Effective mass along ∇x from the ground state's density, in a simple cubic lattice with space group P2₁3

In the infinite continuum, H = −∇² + (∇²√ρ)/√ρ has ground state √ρ, where

ρ = 1 − 0.8 C₁ − 0.08 C₂
C₁ = cos x cos y cos z
C₂ = sin(2x + z) + sin(2x − z) + cyclic

For small k along ∇x the lowest band is φ|k|². Bound φ = m/m*, which is also a mean-field condensate's superfluid fraction at this density. “+ cyclic” adds the two images, under x → y → z → x, of all the terms before it in its sum.

Bounds and percentage ranges are rounded outwards (lower limits down, upper ones up). Percentages come from the printed numbers.

For periodic u, the state √ρ exp(iκ(x + u)) has energy κ²J, where J = ⟨ρ|∇(x + u)|²⟩ is a mean over the cell. The best u is exact to order κ², so φ = min J. Subdividing the cell proves 0.04 ≤ ρ ≤ 1.96, so φ ≥ 0.04. By Cauchy–Schwarz, any conserved current also gives a lower bound. A uniform one gives φ ≥ 1/⟨1/ρ⟩ ≥ 0.83, and straight streamlines (Leggett) the mean of each line's harmonic mean, φ ≥ 0.88. At fixed x, ρ averages to 1, so no u(x) improves on φ ≤ 1.

Any u has a residual r = ∇·ρ∇(x + u), and correcting it would lower J by exactly ⟨r (−∇·ρ∇)⁻¹ r⟩. Replacing ρ there by its extremes puts the minimum between J − R/0.04 and J − R/1.96, where R = ⟨r (−∇²)⁻¹ r⟩. These 25 waves are needed, with −∇²f = tf:

wave | t | mean square
f₁ = sin x cos y cos z | 3 | 1/8
f₂ = cos 2x cos z | 5 | 1/4
f₃ = sin x sin 2y | 5 | 1/4
f₄ = cos x cos y | 2 | 1/4
f₅ = sin 2x | 4 | 1/2
f₆ = sin 2x sin y cos z | 6 | 1/8
f₇ = cos 2x cos y sin z | 6 | 1/8
f₈ = sin x cos 2y sin z | 6 | 1/8
f₉ = cos x sin 2y cos z | 6 | 1/8
f₁₀ = cos x cos y cos 2z | 6 | 1/8
f₁₁ = sin x sin y sin 2z | 6 | 1/8
f₁₂ = sin 2x cos 2y | 8 | 1/4
f₁₃ = sin 2x cos 2z | 8 | 1/4
f₁₄ = cos 3x cos y | 10 | 1/4
f₁₅ = sin x sin 3z | 10 | 1/4
f₁₆ = sin 2x cos 2y cos 2z | 12 | 1/8
f₁₇ = cos 3x sin 2y cos z | 14 | 1/8
f₁₈ = cos 3x cos y cos 2z | 14 | 1/8
f₁₉ = sin 2x sin 3y cos z | 14 | 1/8
f₂₀ = cos 2x cos y sin 3z | 14 | 1/8
f₂₁ = sin x sin 3y sin 2z | 14 | 1/8
f₂₂ = sin x cos 2y sin 3z | 14 | 1/8
f₂₃ = sin 4x | 16 | 1/2
f₂₄ = sin 4x cos 2z | 20 | 1/4
f₂₅ = sin 2x cos 4y | 20 | 1/4

∇x·∇C₁ = −f₁ and ∇x·∇C₂ = 4 f₂ − 2 f₃. So u = 0 has r = 0.8 f₁ − 0.32 f₂ + 0.16 f₃ and R = 0.8²×(1/8)/3 + 0.32²×(1/4)/5 + 0.16²×(1/4)/5 ≈ 0.03307, giving 0.173 ≤ φ ≤ 0.984, which gains nothing from below. Next vary u in f₁, f₂ and f₃.

−∇·(C₁∇f₁) = (1/4) f₅ + (1/2) f₁₂ + (1/2) f₁₃ + (3/4) f₁₆
−∇·(C₂∇f₁) = f₆ + f₈ + f₁₀ − 2 f₁₄ + 2 f₁₅ − 3 f₁₈ + 3 f₁₉ + 3 f₂₂
−∇·(C₁∇f₂) = (1/2) f₄ + f₁₀ + (3/2) f₁₄ + 2 f₁₈
−∇·(C₂∇f₂) = 3 f₇ + 3 f₉ + 7 f₁₇ + 7 f₂₀ + 4 f₂₃ + 5 f₂₄
−∇·(C₁∇f₃) = f₆ + 2 f₁₉
−∇·(C₂∇f₃) = f₅ + 3 f₉ + 3 f₁₁ − 7 f₁₇ + 7 f₂₁ − 5 f₂₅

With coefficients c₁, c₂ and c₃, J = 1 − 0.2 c₁ + 0.16 c₂ − 0.08 c₃ + 0.375 c₁² + 1.25 c₂² + 1.25 c₃². Near its minimum, u = 0.27 f₁ − 0.06 f₂ + 0.03 f₃ has J ≈ 0.9670 and
r = −0.01 f₁ − 0.02 f₂ + 0.01 f₃ − 0.024 f₄ + 0.0564 f₅ + 0.0456 f₆ − 0.0144 f₇ + 0.0216 f₈ − 0.0072 f₉ − 0.0264 f₁₀ + 0.0072 f₁₁ + 0.108 f₁₂ + 0.108 f₁₃ − 0.1152 f₁₄ + 0.0432 f₁₅ + 0.162 f₁₆ − 0.0504 f₁₇ − 0.1608 f₁₈ + 0.1128 f₁₉ − 0.0336 f₂₀ + 0.0168 f₂₁ + 0.0648 f₂₂ − 0.0192 f₂₃ − 0.024 f₂₄ − 0.012 f₂₅.
Then R ≈ 0.00239 (its largest parts being 17% from f₅, 15% from f₁₂ and 15% from f₁₃), so 0.907 ≤ φ ≤ 0.966. The best u has the symmetry of ∇x·∇ρ, and all such waves up to a cutoff give:

symmetrized waves in u | J ≤ | φ ≥ | φ ≤ | width/(1 − φ) | time
14 with t ≤ 5 | 0.967 | 0.916 | 0.966 | 137% | 1 ms
31 with t ≤ 9 | 0.966 | 0.931 | 0.965 | 93% | 1 ms
76 with t ≤ 17 | 0.9640 | 0.9585 | 0.9639 | 15% | 2 ms
173 with t ≤ 29 | 0.9638 | 0.9621 | 0.9637 | 4.4% | 3 ms
388 with t ≤ 51 | 0.96361 | 0.96333 | 0.96360 | 0.74% | 15 ms

So 1.03777 ≤ m*/m ≤ 1.03807. The table's percentages take 1 − φ as 0.0364. Second order in ρ − 1 gives 1 − 0.03307, which is provably too high, by 9.1% to 9.9% of 1 − φ.

Changing the modulation gives:

ρ | second order | certified φ
1 − 0.4 C₁ − 0.04 C₂ | 0.9917 | [0.9915, 0.9916]
1 − 0.08 C₂ | 0.9936 | [0.9935, 0.9936]
1 − 0.8 C₁ | 0.9733 | [0.9716, 0.9717]